A relativistic kinetic energy with a quadratic-plus-quartic potential in three dimensions

(a) A particle in three dimensions has H = √(p² + M²) + V with M = 1 and V = r⁴/4 − r²/4 (ħ = c = 1). Enclose its lowest energy E₀ with angular momentum ℓ = 1.
(b) As in (a), with V = r⁴/4 − r²/2.

Bounds are rounded outwards (lower ones down, upper ones up), and Kato's constant is rounded down. Gaps and percentages come from the rounded numbers as printed.

(a) Writing ψ = rYf(r), with Y a spherical harmonic, makes f a radial function in 5 dimensions, on which |p| acts as it does there. As e^(−t|p|) preserves positivity, Barta's |p| ≥ (|p|φ)/φ holds for φ > 0. On the Poisson kernel b(b² + r²)^(−3), and on its integral over b, |p| acts as −∂/∂b. By Cauchy–Schwarz, √(p² + M²) ≥ k|p| + M√(1 − k²) for 0 ≤ k ≤ 1.

Kato's inequality has the constant π/2 > 25/16 here, so |p| ≥ (25/16)/r. With k = 4/5 and U = V + (4/5)((25/16)/r),
  r(U − 29/25) = r⁵/4 − r³/4 − 29r/25 + 5/4 = (r − 6/5)²(r³/4 + 3r²/5 + 83r/100 + 16/125) + (r − 128/125)² + 1069/62500 ≥ 0
so E₀ ≥ 29/25 + 3/5 = 44/25 = 1.76.

φ = (1 + r²)^(−2) gives |p| ≥ 4/(1 + r²). With k = 4/5 and U = V + (4/5)(4/(1 + r²)),
  (r² + 1)(U − 23/16) = r⁶/4 − 27r²/16 + 141/80 = (r² − 3/2)²(r²/4 + 3/4) + 3/40 ≥ 0
so E₀ ≥ 23/16 + 3/5 = 163/80 > 2.03.

φ = (9/4 + r²)^(−3) gives |p| ≥ (15/2 − 2r²/3)/(9/4 + r²). With k = 4/5 and U = V + (4/5)((15/2 − 2r²/3)/(9/4 + r²)),
  (4r² + 9)(U − 47/30) = r⁶ + 5r⁴/4 − 213r²/20 + 99/10 = (r² − 3/2)²(r² + 21/5) + (1/20)(r² − 3)² ≥ 0
so E₀ ≥ 47/30 + 3/5 = 13/6 > 2.16.

Upper bound. The state f = e^(−a²r²/2) has ⟨H⟩ ≤ √(5a²/2 + 1) + 35/(16a⁴) − 5/(8a²), by concavity of the root. That is least near a = 1.35, and a = 4/3 gives E₀ ≤ 7/3 + 2835/4096 − 45/128 = 32857/12288 < 2.68.

So 2.16 ≤ E₀ ≤ 2.68, a gap of 32% of the height above M + min V (1.65). Numerically (uncertified) E₀ ≈ 2.584. On the same scale the lower bounds 1.76, 2.03 and 2.16 miss it by 50%, 34% and 26%, and the upper by 5.8%.

(b) Kato's inequality has the constant π/2 > 25/16 here, so |p| ≥ (25/16)/r. With k = 4/5 and U = V + (4/5)((25/16)/r),
  r(U − 33/40) = r⁵/4 − r³/2 − 33r/40 + 5/4 = r(r − 5/4)²(r²/4 + 5r/8 + 43/64) + (45/64)(r − 4/3)² + r/5120 ≥ 0
so E₀ ≥ 33/40 + 3/5 = 57/40 > 1.42.

φ = (1 + r²)^(−2) gives |p| ≥ 4/(1 + r²). With k = 4/5 and U = V + (4/5)(4/(1 + r²)),
  (r² + 1)(U − 21/20) = r⁶/4 − r⁴/4 − 31r²/20 + 43/20 = (r² − 9/5)²(r²/4 + 51/80) + (1/80)(r² − 13/5)² ≥ 0
so E₀ ≥ 21/20 + 3/5 = 33/20 = 1.65.

φ = (4 + r²)^(−3) gives |p| ≥ (10 − r²/2)/(4 + r²). With k = 4/5 and U = V + (4/5)((10 − r²/2)/(4 + r²)),
  (r² + 4)(U − 23/20) = r⁶/4 + r⁴/2 − 71r²/20 + 17/5 = (r² − 5/3)²(r²/4 + 239/240) + (27/80)(r² − 37/27)² ≥ 0
so E₀ ≥ 23/20 + 3/5 = 7/4 = 1.75.

Upper bound. The state f = e^(−a²r²/2) has ⟨H⟩ ≤ √(5a²/2 + 1) + 35/(16a⁴) − 5/(4a²), by concavity of the root. That is least near a = 1.27, and a = 4/3 gives E₀ ≤ 7/3 + 2835/4096 − 45/64 = 28537/12288 < 2.33.

So 1.75 ≤ E₀ ≤ 2.33, a gap of 40% of the height above M + min V (1.46). Numerically (uncertified) E₀ ≈ 2.213. On the same scale the lower bounds 1.42, 1.65 and 1.75 miss it by 54%, 39% and 32%, and the upper by 8.0%.